The saturation field of the spin-3/2 Heisenberg chain with biquadratic and bicubic exchange

Each site n ∈ ℤ has a spin Sₙ of length 3/2 (ħ = 1), and

H = H₀ − h Sᶻ_total, with H₀ = Σₙ [Sₙ·Sₙ₊₁ − 0.2 (Sₙ·Sₙ₊₁)² + 0.02 (Sₙ·Sₙ₊₁)³].

Bracket h_sat, the least h at which the polarized state is a ground state.

Bounds and percentage ranges are rounded outwards (lower ends down, upper ends up). Excesses come from the printed numbers.

The polarized state has ⟨H₀⟩ = 9/4 − 0.2 × 81/16 + 0.02 × 729/64 = 4689/3200 per site. A magnon (one spin lowered by a step) of momentum k costs h + T(k), with T(k) = −2.33625 + 2.33625 cos k.

With u = cos k, h + T = h + (1869/800)u − 1869/800. This is h at k = 0 and h − 4.6725 at k = π. Over all k, the largest root in h occurs at k = π. Below it a magnon lowers the energy, so h_sat ≥ h₁ = 4.6725.

N magnons that change H₀ by E prove h_sat ≥ −E/N. A site named twice is lowered twice. On Bloch sums of the magnon pairs S₁S₁, S₁S₂, S₁S₃ and S₁S₄ with momentum 0, H₀ changes by [[−7.3725, 2.4575√3, 0, 0], [2.4575√3, −4.79375, 2.33625, 0], [0, 2.33625, −4.6725, 2.33625], [0, 0, 2.33625, −4.6725]], with lowest level at most −10.9187, so h_sat ≥ 5.4593, above h₁. Each row below limits the span from the first magnon to the last, in sites, which cramps the larger N.

N | greatest span | states | momentum | mean span | h_sat ≥ | above h₁?
2 | 48 | 49 | 0 | 0.6 | 5.4657 | yes
3 | 24 | 325 | π | 1.2 | 5.6088 | yes
4 | 12 | 454 | 0 | 3.8 | 5.5055 | yes
5 | 8 | 478 | π | 4.6 | 5.5584 | yes
6 | 6 | 392 | 0 | 4.5 | 5.4890 | yes

The three magnons favour S₁S₁S₁ (29%), S₁S₁S₂ (18%) and S₁S₂S₂ (18%), with the rest spread over other configurations. A matrix-product state of bond dimension 16 has ⟨H₀⟩ ≤ −2.14471 and ⟨Sᶻ⟩ ≥ 0.85735 per site, which gives h_sat ≥ (4689/3200 + 2.14471)/(1.5 − 0.85735) ≥ 5.6174.

From above, H is the sum of the translates of

K = S₁·S₂ − (1/5) (S₁·S₂)² + (1/50) (S₁·S₂)³ − h[(1/2) (Sᶻ₁ + Sᶻ₂)],

whose polarized state lies below all its states with 1, 2, 3 and 4 magnons beyond h ≈ 4.673, 6.144, 6.055 and 3.072 respectively (no larger number needs more than the highest of these), so h_sat ≤ 6.144. Longer runs of sites, and added terms that cancel between translates, give these upper bounds:

cluster | equal shares | best terms added | excess over 5.6174 | time
S₁S₂ | 6.144 | 6.144 | 9.4% | 0.06 s
S₁S₂S₃ | 7.130 | 5.953 | 6.0% | 0.1 s
S₁…S₄ | 6.903 | 5.818 | 3.6% | 0.3 s

So 5.6174 ≤ h_sat ≤ 5.818, which exceeds h₁ by 20.2 to 24.6%. The lower bound comes from the matrix-product state, and the upper from the row S₁…S₄, by separate certificates that are not printed.

With coupling g on (Sₙ·Sₙ₊₁)³, and 2, 3 and 4 magnons kept within spans of only 32, 16 and 10 sites, which can understate or hide their binding:

g | h₁ | reached at | from 2 to 4 magnons | best upper bound on S₁…S₄
0.01 | 4.43625 | k = π | 5.2673 (N = 3) | 5.4668
0.03 | 4.90875 | k = π | 5.9540 (N = 3) | 6.1708
0.04 | 5.145 | k = π | 6.3019 (N = 3) | 6.5255
0.06 | 5.6175 | k = π | 7.0039 (N = 3) | 7.2392
0.08 | 6.09 | k = π | 7.7115 (N = 3) | 7.9571